Local-energy lower bounds in the ¹S sector of charges −1, −1, +3/2 with masses 1, 1, 8

Particles 1, 2 and 3 have charges −1, −1, +3/2 and masses 1, 1, 8, and move in continuous space. The first two are identical, with spin ½. With ħ = 1,
H = p₁²/2 + p₂²/2 + p₃²/16 − 1.5/r₁ − 1.5/r₂ + 1/r₁₂,
where r₁ and r₂ are measured from particle 3 and p₃ = −p₁ − p₂.
The ¹S sector has L = 0, even parity and symmetry in the positions of 1 and 2. Its continuum starts at E∞ = −1, the 1s energy of the pair (1, 3), whose reduced mass is 8/9. Bound the bottom E₁ of its spectrum from below without knowing any higher level, with gaps relative to the binding energy B = E∞ − E₁.

Bounds and the final range are rounded outwards (lower ends down, upper ends up). Gaps come from the printed numbers.

Barta's inequality. Take φ = exp(−S), which needn't be normalizable. Writing ψ = φf gives ⟨H⟩ = ∫ |φ|² Σᵢ|∇ᵢf|²/(2mᵢ) + ⟨Hφ/φ⟩, so E₁ is at least the infimum of the local energy Hφ/φ = V + Σᵢ(ΔᵢS − |∇ᵢS|²)/(2mᵢ). The poles of the potential V cancel if S's slope in each distance is exactly that pair's reduced mass times its attraction, here (8/9) × 1.5 and −0.5 × 1. That gives S₀ = (4/3)r₁ + (4/3)r₂ − 0.5r₁₂ and, with θᵢ the angle at particle i,
Hφ/φ = −2.25 + (2/3) cos θ₁ + (2/3) cos θ₂ − (2/9) cos θ₃.
This is least on a straight line, since a stationary triangle would need all three cosines' coefficients to share a strict sign. With particle 1, 2 or 3 in the middle it is −89/36, −89/36 or −25/36, so E₁ ≥ −89/36. Dropping the repulsion and p₃² gives −2.25, which is better. From above, 154 Hylleraas terms give E₁ ≤ −1.29534, which sets the scale B ≈ 0.2953.

Cubic corrections. Take S = S₀ + P/(ℓ² + r₁² + r₂²) with ℓ = 2, where the cubic P leaves those slopes unchanged wherever two particles meet. Hφ/φ is concave in P, so the best P solves a convex problem. Its terms were dropped one at a time, always the one least missed on a sample of triangles. The table admits them in the reverse order, and gives the best bound so far:
term added | E₁ ≥ | gap/B
r₁₂² | −89/36 | 4.0
(r₁ + r₂)(r₁r₂ − r₁₂²) | −2.1 | 2.7
(r₁³ + r₂³) | −1.775 | 1.6
r₁₂³ | −1.771 | 1.6
[r₁r₂(r₁ + r₂ − r₁₂) + r₁₂(r₁² + r₂²)/2] | −1.634 | 1.1
(r₁² + r₂²) | −1.594 | 1.0
With all the terms, ℓ = 0.3 gives −1.773, ℓ = 0.7 gives −1.692 and ℓ = 6 gives −1.741.

Certificates. Clearing denominators turns Hφ/φ − E into a polynomial of degree 11, and its Bernstein coefficients are checked to be nonnegative on boxes of size and shape that cover all triangles, however large. With P's coefficients rounded, which can cost a little,
P = 0.62r₁₂² − 0.24(r₁ + r₂)(r₁r₂ − r₁₂²) proves E₁ ≥ −2.122;
P = 0.66r₁₂² − 0.34(r₁³ + r₂³) − 0.11(r₁ + r₂)(r₁r₂ − r₁₂²) proves E₁ ≥ −1.797;
P = 0.461(r₁² + r₂²) + 0.462r₁₂² − 0.659(r₁³ + r₂³) − 0.246r₁₂³ − 0.407(r₁ + r₂)(r₁r₂ − r₁₂²) + 0.472[r₁r₂(r₁ + r₂ − r₁₂) + r₁₂(r₁² + r₂²)/2] proves E₁ ≥ −1.596. On a few triangles, the local energy of S₀ compares as follows with that for the last P, whose three parts use the unrounded slopes:
r₁, r₂, r₁₂ | Hφ/φ for S₀ | S's three slopes | V | terms linear in S | quadratic term | Hφ/φ
0.7, 3.5, 2.8 | −2.47 | 1.38, 0.640, −0.00871 | −2.214 | 2.390 | −1.412 | −1.236
1.4, 2.1, 2.8 | −1.15 | 1.23, 0.914, −0.0281 | −1.4286 | 1.1404 | −1.2356 | −1.5238
1.4, 7, 7 | −1.55 | 1.43, 0.605, −0.0347 | −1.14 | 1.22 | −1.35 | −1.27
2.1, 2.8, 3.5 | −1.32 | 1.12, 0.835, 0.00888 | −0.96 | 0.68 | −1.11 | −1.39
2.8, 3.5, 0.7 | −2.47 | 1.15, 0.891, −0.334 | 0.46 | −0.16 | −1.52 | −1.22
4.2, 5.6, 7 | −1.32 | 1.10, 0.764, 0.00206 | −0.48 | 0.30 | −1.02 | −1.20

What holds the cubic bound down at ℓ = 2. The dual optimum (uncertified) is a distribution over the triangles where Hφ/φ is least, here with r₁ ≤ r₂. Each row merges nearby triangles and shows the heaviest:
weight | r₁, r₂, r₁₂
55% | 1.44, 1.46, 2.47
15% | 0.651, 0.651, ≈ 0 (flat)
10% | ≈ 0, 1.29, 1.29 (flat)
10% | infinitely large, as 1.00 : 1.00 : ≈ 0 (flat)
10% | infinitely large, as ≈ 0 : 1.00 : 1.00 (flat)
< 1% | all others

Higher degrees. Take S = S₀ + P/(ℓ² + r₁² + r₂²)ⁿ, with P of degree 2n + 1 and ℓ from a coarse scan:
n | coefficients | ℓ | E₁ ≥ | gap/B | seconds
1 | 6 | 2 | −1.594 | 1.0 | 0.2
2 | 23 | 2 | −1.3489 | 0.18 | 0.8
3 | 55 | 1 | −1.3102 | 0.050 | 5
4 | 106 | 2 | −1.29776 | 0.0082 | 20
So −1.29776 ≤ E₁ ≤ −1.29534. The binding energy lies between 0.29534 and 0.29776.